Bose–Hubbard model on the rhombic chain at filling 1

Each site of the infinite rhombic chain (each hub A is linked to the next through two B sites in parallel) holds any number of bosons, n = b†b. An A site (1/3 of all) has 4 neighbours, and a B site has 2 neighbours.
H = −Σ_⟨ij⟩ K_ij + Σ u_i, with K_ij = b_i†b_j + h.c. and u = (3/2)n(n − 1), to which B sites add −(3/2)n.
Bound e, the lowest energy per site at mean density ⟨n⟩ = 1.

Bounds and percentage ranges are rounded outwards (lower ends down, upper ends up). Gaps and other percentages come from the printed numbers.

Anderson's bound writes H as a sum of overlapping cluster Hamiltonians h, each at least its lowest level. A chemical potential handles the density: replacing u by v = u + 2n shifts e by 2. Each h conserves N = Σ n, so small N can be diagonalized (levels at or near the minimum are rounded down, to certified floors). For the tail of large N, h is bounded by a sum of one-site floors, since ±K_ij ≤ n_i + n_j.
A bond, from A to B, has h = −K₁₂ + ¼v₁ + ½v₂. On |0, 2⟩, |1, 1⟩, |2, 0⟩ it is [2, −√2, 0; −√2, 3/4, −√2; 0, −√2, 7/4]. For N = 0…3 the lowest levels are 0, −0.633, −0.7673, −0.406. For whole n the floor is 0.375n² − 0.875n ≥ n − 2.25 on A and 0.75n² − 1.5n ≥ n − 2 on B, so h ≥ N − 4.25, which is at least −0.25 from N = 4 on. So e ≥ −2 + 4/3 × (−0.7673) ≥ −3.024.

For the star of bonds around an A site, let h be u + 1.7n at the centre, plus the mean of 2u + 3.4n − 4K over its 4 neighbours. For N = 0…9 the lowest levels are 0, −1.254, −2.175, −2.809, −3.158, −3.2023, −2.921, −2.313, −1.382, −0.128. For whole n the floor is 1.5n² − 3.8n ≥ 0.9n − 3.4 on the centre and 0.75n² − 1.65n ≥ 0.9n − 2.1 on each of 4 tips, so h ≥ 0.9N − 11.8, which is at least −2.8 from N = 10 on. The stars add up to H with u replaced by u + 1.7n, so e ≥ −1.7 + 1/3 × (−3.2023) ≥ −2.768.

Trial states bound e from above. The best Gutzwiller product of one-site states that was found has probabilities P(0), P(1), … ≈ 0.277, 0.480, 0.206, 0.034, 0.003, <0.001, … with |⟨b⟩| = 0.97 on A, and 0.233, 0.556, 0.191, 0.019, 0.001, <0.001, … with |⟨b⟩| = 0.93 on B. From its unrounded amplitudes, on-site energy −0.1696 and hopping −2.4229 give e ≤ −2.592. Products of clusters of 2 and 1 sites, holding 1/4 of the bonds, give −2.604. Matrix-product states of bond dimension 2, 4, 8 and 12 give −2.658, −2.676, −2.679 and −2.680.

In the table, a cluster's bonds first have equal weights within a class, each with its share of its ends. Then each u, n and bond gets its own weight. The chemical potential is optimized for every entry. Sectors up to the listed N (lower for a row's smaller clusters) are certified one by one, on symmetric states, which hold the lowest level by Perron–Frobenius. A double star is a bond and every bond that touches it. 'With all neighbours' adds every adjacent site, and all bonds among them. A ball of radius 2 has the sites within two steps of one, and their bonds. An asterisk means that the tail's floor is reached, so a higher N could do better. Gaps from the reweighted bounds to −2.680 are relative to T = 2.44, the size of the hopping energy in the matrix-product state.
clusters | sites | N ≤ | states in the largest sector | e ≥ (equal) | e ≥ (reweighted) | gap | seconds
bonds | 2 | 24 | 25 | −3.021 | −3.021 | 14% | 0.1
4-rings | 4 | 8 | 55 | −2.802 | −2.802 | 5.0% | 0.1
stars | 5, 3 | 10 | 94 | −2.797 | −2.768 | 3.6% | 0.2
double stars | 6 | 25 | 30526 | −2.752 | −2.738 | 2.4% | 16
bonds with all neighbours | 6 | 18 | 10516 | −2.747 | −2.737* | 2.3% | 4
4-rings with all neighbours | 8 | 19 | 62701 | −2.722 | −2.716 | 1.5% | 16
balls of radius 2 | 7, 8 | 19 | 62701 | −2.730 | −2.716 | 1.5% | 27

Once averaged over the lattice's symmetries, a state has the same ⟨n⟩, ⟨u⟩ and ⟨K⟩ throughout each class, and reweighting exploits that. The optimum of the equally weighted 4-rings with all neighbours has these uncertified averages:
part | averages | its best share of the class's u or K
α: 2 A sites of degree 4 | ⟨n⟩ = 1.01, ⟨u⟩ = 0.90 | 1.00
β: 2 B sites of degree 2 | ⟨n⟩ = 0.99, ⟨u⟩ = −0.82 | 0.71
γ: 4 B sites of degree 1 | ⟨n⟩ = 1.00, ⟨u⟩ = −0.86 | 0.29
4 bonds α–β | ⟨K⟩ = 1.83 | 0.67
4 bonds α–γ | ⟨K⟩ = 1.86 | 0.33
After reweighting, ⟨u⟩ = 0.88 on A sites, ⟨u⟩ = −0.83 on B sites and ⟨K⟩ = 1.84 on bonds. Leaving the weights of n, of u or of the bonds unoptimized gives −2.719, −2.722 or −2.721. With all weights free, also making equivalent sites agree on every P(n) up to n = 4 adds nothing visible. At the reweighted optimum (−2.716) the 8-site cluster has N = 8 (other N have weight 0.01). Thus −2.716 ≤ e ≤ −2.680, and the Gutzwiller bound is too high by 3.6% to 5.1% of T.

With the hopping scaled by s, using reweighted stars:
s | e ≥ | Gutzwiller e ≤ | its largest |⟨b⟩|
1/4 | −1.176 | −1.084 | 0.71
1/2 | −1.614 | −1.483 | 0.85
3/4 | −2.164 | −2.006 | 0.92
5/4 | −3.399 | −3.212 | 1.01
3/2 | −4.049 | −3.853 | 1.04
2 | −5.385 | −5.172 | 1.07
As e is concave in s, the true hopping energy at s = 1 is at least (−5.385 + 2.68)/1 = −2.705 and at most (−2.68 + 1.614)/0.5 = −2.132.